Magnetization steps of spins 1/2 on a 10-site fragment of the triangular lattice

All 10 sites have spin s = 1/2. H = Σ J Sᵢ·Sⱼ over 15 bonds:
J = 1 on 1–2, 1–3, 2–3, 3–4, 3–5, 4–5, 4–6, 5–6, 5–8, 5–9, 6–9, 7–8, 7–10, 8–9, 8–10
Bound the lowest energy E(S) of each total spin. With M the total Sᶻ, which M are provably the ground state's in H − hM?

Bounds on E(S) are rounded outwards (lower ones down, upper ones up), and the largest ε is rounded up. Gaps, steps and percentages come from the printed numbers.

The polarized state has E(5) = 15×0.25 = 3.75. A magnon Σ uᵢS⁻ᵢ lowers this by ε if εuᵢ = Σⱼ J sⱼ(uᵢ − uⱼ). Here Σⱼ J sⱼ is 1 on {1,2,7,10}, 2 on {3,8}, 1.5 on {4,6,9} and 2.5 on {5}, which leads to ε(ε − 3/2)²(ε − 5/2)²(ε² − (3/2)ε + 1/4)(ε³ − (11/2)ε² + (33/4)ε − 11/4) = 0. The largest ε is the top root of ε³ − (11/2)ε² + (33/4)ε − 11/4, just under 3.1733. Magnons are bosons whose hard cores and SᶻSᶻ repulsion (J > 0) only raise the energy, so E(5 − k) ≥ 3.75 − 3.1733k, and ε is the saturation field.

For S = 2, split H − (54/41)M into solvable pieces, whose minima add up to a lower bound. S(A) sums the spins on the sites A, and a ⊗ b → c gives the sizes of two spins and of their sum. M′ is a piece's own M:
  (15/41) S₁·S₂ − (15/41)M′ is least at 1/2 ⊗ 1/2 → 0: (15/41)×(−3/4) − (15/41)×0 = −45/164; likewise S₇·S₁₀
  (15/41) S₃·S(1,2,4,5) is least at 1/2 ⊗ 2 → 3/2: (15/41)×(−3/2) = −45/82; likewise S₈·S(5,7,9,10)
  (18/41) S₆·S(4,9) − (27/41)M′ is least at 1/2 ⊗ 1 → 1/2: (18/41)×(−1) − (27/41)×(1/2) = −63/82
  (5/41) S₆·S(4,5,9) is least at 1/2 ⊗ 3/2 → 1: (5/41)×(−5/4) = −25/164
  (13/41) S(1,2,3)² − (39/41)M′ is least at spin 1/2: (13/41)×(3/4) − (39/41)×(1/2) = −39/164; likewise S(7,8,10)²
  (49/164) S(3,4,5)² − (27/82)M′ is least at spin 1/2: (49/164)×(3/4) − (27/82)×(1/2) = 39/656; likewise S(5,8,9)²
  (33/164) S(4,5,6)² − (12/41)M′ is least at spin 1/2: (33/164)×(3/4) − (12/41)×(1/2) = 3/656; likewise S(5,6,9)²
  (3/82) S(3,6)·S(4,5) − (3/82)M′ is least at 1 ⊗ 1 → 0: (3/82)×(−2) − (3/82)×0 = −3/41; likewise S(5,9)·S(6,8)
Bonds in several pieces get their full J: 26/41 + 15/41 = 1 on 1–2, 1–3; 49/82 + 15/41 + 3/82 = 1 on 3–4, 3–5; 49/82 + 33/82 = 1 on 4–5; 18/41 + 33/82 + 5/41 + 3/82 = 1 on 4–6; 2×33/82 + 5/41 + 2×3/82 = 1 on 5–6 (and bonds equivalent by symmetry). The pieces' fields total 39/41 + 15/41 = 54/41 on 1, 2, 7, 10; 39/41 + 27/82 + 3/82 = 54/41 on 3, 8; 27/41 + 27/82 + 12/41 + 3/82 = 54/41 on 4, 9; 2×27/82 + 2×12/41 + 2×3/82 = 54/41 on 5; 27/41 + 2×12/41 + 2×3/82 = 54/41 on 6. Subtract the squares' s(s+1) terms, 603/164. The sum is −2×45/164 − 2×45/82 − 63/82 − 25/164 − 2×39/164 + 2×39/656 + 2×3/656 − 2×3/41 − 603/164 = −1105/164, so at M = S, E(S) ≥ −1105/164 + (54/41)S.

A moment bound minimizes ⟨H⟩ requiring only ⟨O†O⟩ ≥ 0 for spin polynomials O of a given degree (at degree 3, scalars and vectors on connected sites), and that S² acts as S(S+1) in the moments used. From degree 2 it also uses two facts about a sector's lowest state: ⟨[H, Sᵢ·Sⱼ×Sₖ]⟩ = 0, and ⟨[O, [H, O]]⟩ ≥ 0 for O = Σ c Sᵢ·Sⱼ. At S = 2 the sizes are 17 (<0.1 s), 172 (<0.1 s) and 345 (0.2 s) moments. Certified bounds on E(S), with the pieces retuned for each S:
S | multiplets | magnons ≥ | pieces ≥ | degree 1 ≥ | degree 2 ≥ | degree 3 ≥ | trial ≤
4 | 9 | 0.576 | 0.218 | −3.464 | 0.576 | 0.576 | 0.577
3 | 35 | −2.597 | −2.303 | −5.251 | −1.586 | −1.549 | −1.547
2 | 75 | −5.770 | −4.104 | −5.874 | −3.173 | −3.152 | −3.149
1 | 90 | −8.944 | −4.250 | −6.087 | −3.744 | −3.672 | −3.662
0 | 42 | −12.117 | −4.250 | −5.779 | −4.178 | −4.178 | −4.177

Relative to the spectrum's width, about 3.75 + 4.177 = 7.927, the worst gaps to the trial energies are 100% for magnons (at S = 0), 12% for pieces (at S = 2), 51% for degree 1 (at S = 4), 1.0% for degree 2 (at S = 1) and 0.13% for degree 3 (at S = 1).

M = S is lowest wherever its trial energy − hS is below the lower bound − hS′ of every other spin S′. That proves these steps below saturation:
  M = 0 between h = 0 and −3.672 + 4.177 = 0.505
  M = 2 between h = −3.149 + 3.672 = 0.523 and −1.549 + 3.149 = 1.6
  M = 3 between h = −1.547 + 3.152 = 1.605 and 0.576 + 1.547 = 2.123
  M = 4 between h = 0.577 + 1.549 = 2.126 and 3.75 − 0.577 = 3.173
The widest of these, at 2/5 of the full M, spans 34% of the saturation field. The table leaves M = 1 undecided.